Second-order bounds on the Ga–Br spin correlation in GaBr

GaBr has a bond of 2.40 Å, with z pointing from Ga to Br. Ĥ is the Coulomb Hamiltonian of 10 electrons (56 more are frozen) in 8 orbitals: 13σ² 14σ² 7π⁴ 15σ² of Hartree–Fock (RHF) in cc-pVTZ, and the 3 virtual combinations closest to the STO-3G space. Its rounded integrals define a finite-basis problem, not the continuum one. Energies are in Eh, with totals counted from E(RHF) = −4495.826 Eh. The Fock levels are 13σ −0.970 (92% on Br), 14σ −0.516 (52% on Ga), 7π −0.404 (96% on Br), 15σ −0.344 (66% on Ga), 8π 0.106 (96% on Ga) and 16σ 0.253 (76% on Ga). Percentages are uncertified weights of orbitals on atoms and, below, of vectors in excitations i → a of the RHF determinant (only the largest are listed).

ψ is the lowest of 328 ¹A₁ states (in C₂v), and A is the Ga–Br spin correlation, the scalar product of the valence spins on the two atoms. Operators are projected on these states. Atomic orbitals are the valence STO-3G functions, projected on the active orbitals and Löwdin-orthogonalized. Enclose ⟨A⟩ in ψ with a width quadratic in the error of the trial states φ: configuration interaction truncated by excitation rank. A sharp floor under the second level may be used. Bounds are rounded outwards. Widths are taken from the printed bounds; other table entries, intermediate steps and diagnostics use unrounded values.

As exceptions, shares of the width and ratios quoted in the text come from the printed numbers. The bound s on the sine of φ's angle to ψ is rounded up.

On the ¹A₁ states, verified factorizations give A₋ = −3.75 ≤ A ≤ A₊ = 0. The second ¹A₁ level (89% 7π → 8π), rounded down, is β = 0.231. A verified Cholesky factorization of Ĥ − β plus a rank-one term proves that only ψ lies below it (this step needs the whole matrix, and is not timed below). Let E and a be the means in φ, r = (Ĥ − E)φ, σ = ‖r‖ and f = (A − a)φ. By Temple and Eckart, the sine of φ's angle to ψ is at most s = σ/√(σ² + (β − E)²).

For x ⊥ φ, subtracting [Ĥ, |x⟩⟨φ| − |φ⟩⟨x|] from A leaves ⟨A⟩ unchanged since ψ is an eigenstate (the hypervirial theorem). In φ, the mean becomes a′ = a − 2⟨r, x⟩ and the spread ρ = ‖f − Kx‖, where K is Ĥ − E projected off φ. Splitting ψ along and across φ then puts ⟨A⟩ between a′ ∓ 2sρ + s²(A∓ − a′ ∓ 2σ‖x‖), and solving Kx ≈ f removes the term linear in s.

CISDTQ has E = −0.0336 and σ = 0.004750, so s = 0.004750/√(0.004750² + 0.2646²) ≈ 0.0180. It has a = −0.46103, ‖f‖ = 0.5104 and ⟨r, f⟩ = −1.80×10⁻⁶. On f, K has mean 0.69065 and root mean square 0.78753, so the best multiple is x = (0.69065/0.78753²) f = 1.11 f, with ρ = 0.5104×√(1 − (0.69065/0.78753)²) ≈ 0.245. With x minimizing ρ among m vectors f, Kf, …:
m | ms | ρ | ‖x‖ | a′ | 2sρ | lower | upper
0 | – | 0.510 | 0 | −0.46103 | 0.0183 | −0.481 | −0.442
1 | 4 | 0.245 | 0.568 | −0.46103 | 0.00880 | −0.471 | −0.452
2 | 9 | 0.132 | 0.837 | −0.46103 | 0.00476 | −0.467 | −0.456
4 | 15 | 0.0464 | 1.02 | −0.46102 | 0.00167 | −0.4638 | −0.4591
8 | 22 | 0.0109 | 1.07 | −0.46103 | 0.000390 | −0.4625 | −0.4604
16 | 33 | 0.000257 | 1.08 | −0.46103 | 9.24×10⁻⁶ | −0.4621 | −0.4608

At m = 16 the bounds are −0.46103 − 9.24×10⁻⁶ − 0.000322×(3.289 + 0.010) and −0.46103 + 9.24×10⁻⁶ + 0.000322×(0.461 + 0.010). The two terms in ρ are then 1.4% of the width, against 94% at m = 0. The last x is 63% 7π → 8π, 7.3% 15σ → 16σ and 5.8% 14σ → 16σ, and its largest contributions to a′ − a are 2.5×10⁻⁵ (14σ² 7π 15σ² → 8π³ 16σ²), −6.2×10⁻⁶ (7π³ 15σ² → 8π³ 16σ²) and −5.0×10⁻⁶ (14σ 7π² 15σ² → 8π⁴ 16σ).

Diagonalization gives −0.461027, from which these errors are counted. Each row uses the first m within 15% of its best width, and the last column divides its width by 0.0618, the distance from RHF's −0.3992 to the uncertified true −0.4610 (A₋ or A₊ marks a bound no better than that):
φ | dimension | σ | s | error of a | of the last a′ | width at m = 0 | m used | lower | upper | relative width
RHF | 1 | 0.160 | 0.570 | 0.062 | −0.0051 | 2.1 | 4 | −1.8 | −0.1 | 28
CISD | 44 | 0.0414 | 0.156 | 0.0057 | 0.00025 | 0.42 | 8 | −0.55 | −0.44 | 1.8
CISDT | 127 | 0.0263 | 0.0992 | 0.0029 | 2.7×10⁻⁵ | 0.25 | 8 | −0.497 | −0.453 | 0.71
CISDTQ | 251 | 0.00475 | 0.0180 | −3.9×10⁻⁶ | 1.5×10⁻⁶ | 0.039 | 16 | −0.4621 | −0.4608 | 0.021
CISDTQ5 | 309 | 0.000445 | 0.00169 | 1.4×10⁻⁶ | <10⁻⁸ | 0.0035 | 16 | −0.461038 | −0.461025 | 0.00021

From CISD to CISDTQ5, s falls 92-fold, the plain width 120-fold and the corrected one 8500-fold. The RHF value, −0.3992034, is first excluded by CISD, and CISDTQ5 proves that correlation in this space lowers ⟨A⟩ by 0.061821 to 0.061835. ⟨A⟩ is negative, as RHF is the first to prove.

Changing Ga–Br from 2.40 Å, with new orbitals, CISDTQ5 gives:
Ga–Br | RHF | range | s | m | ρ | a′ | lower | upper
2.10 Å | −0.499 | [−3.75, 0] | 0.0029 | 16 | 0.00014 | −0.559008 | −0.559036 | −0.559002
2.80 Å | −0.292 | [−3.75, 0] | 0.00092 | 32 | 3.3×10⁻⁸ | −0.3514542 | −0.3514571 | −0.3514538
3.20 Å | −0.209 | [−3.75, 0] | 0.0013 | 32 | 5.6×10⁻⁸ | −0.2590817 | −0.2590871 | −0.2590812
3.80 Å | −0.121 | [−3.75, 0] | 0.00072 | 32 | 1.1×10⁻⁷ | −0.1478239 | −0.1478257 | −0.1478238

So ⟨A⟩ rises at each step from 2.10 Å to 3.80 Å.